A one-dimensional cluster A₂B₂C with contact forces

The real line holds two bosons A of mass 1, two bosons B of mass 1 and a fixed centre C. H = Σpᵢ²/2mᵢ + Σgᵢⱼδ(xᵢ − xⱼ) over ten pairs (ħ = 1), where g(AA) = 1, g(AB) = −1, g(AC) = −2, g(BB) = −2 and g(BC) = −3. Is A₂B₂C stable, and where is the bottom E of its spectrum?

Decimal bounds, including those on the margin of stability, are rounded outwards (lower ones down, upper ones up). Percentages come from the printed bounds.

A pair of reduced mass μ has the cusp exp(−κ|x|), with κ = −μg: κ(AA) = −1 × 1/2 = −1/2, κ(AB) = 1 × 1/2 = 1/2, κ(AC) = 2 × 1 = 2, κ(BB) = 2 × 1/2 = 1 and κ(BC) = 3 × 1 = 3. So AB is bound at −½ × 1/2 × 1 = −1/4, AC is bound at −½ × 2 × 2 = −2, B₂ is bound at −½ × 1 × 2 = −1 and BC is bound at −½ × 3 × 3 = −9/2.

Share each particle's kinetic energy equally among its attractive pairs (three for A, four for B), which then have reduced masses μ(AB) = 12/7, μ(AC) = 3, μ(BB) = 2 and μ(BC) = 4. Dropping the AA repulsion leaves E ≥ −Σμg²/2 = −388/7 ≥ −55.4286.

Barta: E is at least the least Hψ/ψ of any positive ψ. The product ψ of the ten cusps cancels every δ, and decays in each gap at the rate a = Σκ of the pairs spanning it. With vᵢ = −∂ᵢ ln ψ/mᵢ, the 16 orderings up to reflection have
ordering | a | v | Hψ/ψ = −Σ½mv² | probability
AABBC | 5/2, 6, 9, 10 | −5/2, −7/2, −3, −1, 0 | −57/4 | 0.0409
AABCB | 5/2, 6, 9, 5 | −5/2, −7/2, −3, 0, 5 | −105/4 | 0.0817
AACBB | 5/2, 6, 8, 5 | −5/2, −7/2, 0, 3, 5 | −105/4 | 0.0919
ABABC | 5/2, 13/2, 9, 10 | −5/2, −4, −5/2, −1, 0 | −59/4 | 0.0377
ABACB | 5/2, 13/2, 9, 5 | −5/2, −4, −5/2, 0, 5 | −107/4 | 0.0754
ABBAC | 5/2, 13/2, 17/2, 10 | −5/2, −4, −2, −3/2, 0 | −57/4 | 0.0399
ABBCA | 5/2, 13/2, 17/2, 5/2 | −5/2, −4, −2, 0, 5/2 | −65/4 | 0.1598
ABCAB | 5/2, 13/2, 13/2, 5 | −5/2, −4, 0, 3/2, 5 | −99/4 | 0.1045
ABCBA | 5/2, 13/2, 13/2, 5/2 | −5/2, −4, 0, 4, 5/2 | −89/4 | 0.1045
ACABB | 5/2, 17/2, 8, 5 | −5/2, 0, 1/2, 3, 5 | −81/4 | 0.0649
ACBAB | 5/2, 17/2, 13/2, 5 | −5/2, 0, 2, 3/2, 5 | −75/4 | 0.0799
BAABC | 5, 13/2, 9, 10 | −5, −3/2, −5/2, −1, 0 | −69/4 | 0.0189
BAACB | 5, 13/2, 9, 5 | −5, −3/2, −5/2, 0, 5 | −117/4 | 0.0377
BABAC | 5, 13/2, 17/2, 10 | −5, −3/2, −2, −3/2, 0 | −67/4 | 0.0200
BACAB | 5, 13/2, 13/2, 5 | −5, −3/2, 0, 3/2, 5 | −109/4 | 0.0261
BBAAC | 5, 8, 17/2, 10 | −5, −3, −1/2, −3/2, 0 | −73/4 | 0.0162
The least value, in BAACB, proves E ≥ −117/4 = −29.2500. The probabilities go as 1/Πa, halved for ABCBA and BACAB with no separate mirror image, and averaging with their unrounded values gives E ≤ −21.3736.

The v need not be a gradient. Squaring ∂ᵢ + mᵢvᵢ proves E ≥ −max Σ½mv² whenever the separation speeds of two neighbours, before and after their exchange, add up to at least −2g: −2 for AA, 2 for AB, 4 for AC, 4 for BB and 6 for BC. The centre C keeps v = 0. The optimum rounds to this, with v reversed and negated in mirror images.
ordering | v | Σ½mv²
AABBC | −2.91, −3.91, −4.01, −2.01, 0 | 21.9382
AABCB | −2.39, −3.39, −3.25, 0, 3.99 | 21.8434
AACBB | −2.07, −3.07, 0, 2.75, 4.75 | 21.9174
ABABC | −3.29, −4.69, −2.59, −2.06, 0 | 21.88595
ABACB | −2.81, −3.98, −2.12, 0, 3.94 | 21.87725
ABBAC | −3.42, −4.77, −2.77, −1.3, 0 | 21.9061
ABBCA | −3.38, −4.39, −2.39, 0, 2.7 | 21.8493
ABCAB | −2.72, −3.54, 0, 1.88, 4.5 | 21.8572
ABCBA | −2.99, −3.61, 0, 3.61, 2.99 | 21.9722
ACABB | −2.32, 0, 0.93, 3.22, 5.22 | 21.93205
ACBAB | −2.5, 0, 2.46, 2.17, 5.18 | 21.92145
BAABC | −5.26, −1.86, −2.86, −2.14, 0 | 21.9432
BAACB | −4.59, −1.42, −2.42, 0, 3.86 | 21.92025
BABAC | −5.42, −2.07, −2.78, −1.5, 0 | 21.81985
BACAB | −4.4, −1.58, 0, 1.58, 4.4 | 21.8564
BBAAC | −5.39, −3.39, −0.68, −1.68, 0 | 21.9145
In AACBB, for instance, AA has 2 × (−1) = −2, AC has 3.07 + 0.93 = 4 with ACABB, CB has 2.75 + 3.25 = 6 with AABCB and BB has 2 × 2 = 4. Hence E ≥ −21.9722.

For an upper bound, let the rate in a gap depend freely on the two groups that it separates: a = 2.7 for A–AB₂C, 4.7 for B–A₂BC, 10.9 for C–A₂B₂, 5.9 for A₂–B₂C, 6.6 for AB–ABC, 9.1 for AC–AB₂, 7.8 for B₂–A₂C and 9.1 for BC–A₂B.
ordering | probability, rounded to sum to 1 | v | Σ½mv² | contacts Σga
AABBC | 0.0383 | −2.7, −3.2, −3.2, −1.8, 0 | 15.51 | 2.7 − 5.9 − 18.2 − 32.7 = −54.1
AABCB | 0.0887 | −2.7, −3.2, −3.2, 0, 4.7 | 24.93 | 2.7 − 5.9 − 27.3 − 14.1 = −44.6
AACBB | 0.1035 | −2.7, −3.2, 0, 3.1, 4.7 | 24.62 | 2.7 − 11.8 − 23.4 − 9.4 = −41.9
ABABC | 0.0342 | −2.7, −3.9, −2.5, −1.8, 0 | 16.00 | −2.7 − 6.6 − 9.1 − 32.7 = −51.1
ABACB | 0.0793 | −2.7, −3.9, −2.5, 0, 4.7 | 25.42 | −2.7 − 6.6 − 18.2 − 14.1 = −41.6
ABBAC | 0.0342 | −2.7, −3.9, −2.5, −1.8, 0 | 16.00 | −2.7 − 13.2 − 9.1 − 21.8 = −46.8
ABBCA | 0.1381 | −2.7, −3.9, −2.5, 0, 2.7 | 18.02 | −2.7 − 13.2 − 27.3 − 5.4 = −48.6
ABCAB | 0.1093 | −2.7, −3.9, 0, 1.9, 4.7 | 24.10 | −2.7 − 19.8 − 13.2 − 4.7 = −40.4
ABCBA | 0.0952 | −2.7, −3.9, 0, 3.9, 2.7 | 22.50 | −2.7 − 19.8 − 19.8 − 2.7 = −45
ACABB | 0.0671 | −2.7, 0, 1.3, 3.1, 4.7 | 20.34 | −5.4 − 18.2 − 7.8 − 9.4 = −40.8
ACBAB | 0.0793 | −2.7, 0, 2.5, 1.9, 4.7 | 19.62 | −5.4 − 27.3 − 6.6 − 4.7 = −44
BAABC | 0.0196 | −4.7, −1.9, −2.5, −1.8, 0 | 17.60 | −4.7 + 6.6 − 9.1 − 32.7 = −39.9
BAACB | 0.0456 | −4.7, −1.9, −2.5, 0, 4.7 | 27.02 | −4.7 + 6.6 − 18.2 − 14.1 = −30.4
BABAC | 0.0196 | −4.7, −1.9, −2.5, −1.8, 0 | 17.60 | −4.7 − 6.6 − 9.1 − 21.8 = −42.2
BACAB | 0.0314 | −4.7, −1.9, 0, 1.9, 4.7 | 25.70 | −4.7 − 13.2 − 13.2 − 4.7 = −35.8
BBAAC | 0.0166 | −4.7, −3.1, −1.3, −1.8, 0 | 18.32 | −9.4 − 7.8 + 9.1 − 21.8 = −29.9
The unrounded entries give E ≤ −21.5839, and sums of 3, 8 and 24 such functions, with identical particles told apart and then symmetrized, give −21.6226, −21.6677 and −21.7107 (4.3 s).

Against E ≤ −21.7107, relative gaps are 155% for shared kinetic energy, 35% for Barta and 0.84% for the unrounded v, whose bound is −21.8938 (50 ms). Dropping the AA repulsion lowers that to −23.205. Uncertified, the optimum's multipliers (and the trial state) give probability 0.117 (0.130) to ABBCA, 0.120 (0.114) to ABCAB and 0.122 (0.111) to AACBB, the trial state's three likeliest orderings, while ⟨δ⟩ is 1.15 (1.19) for AA, 1.81 (1.76) for AB, 2.50 (2.51) for AC, 2.46 (2.40) for BB and 3.80 (3.78) for BC.

The same bound on the fragments gives thresholds of at least −17.9418 for A + AB₂C, at least −12.7552 for A₂ + B₂C, at least −10.2761 for B + A₂BC, at least −8.1506 for AB + ABC, at least −4.9445 for BC + A₂B, at least −4.1888 for B₂ + A₂C, at least −3.8832 for AC + AB₂ and at least −2.4749 for C + A₂B₂. So A₂B₂C is stable, by at least 3.7689, or about 17% of |E|.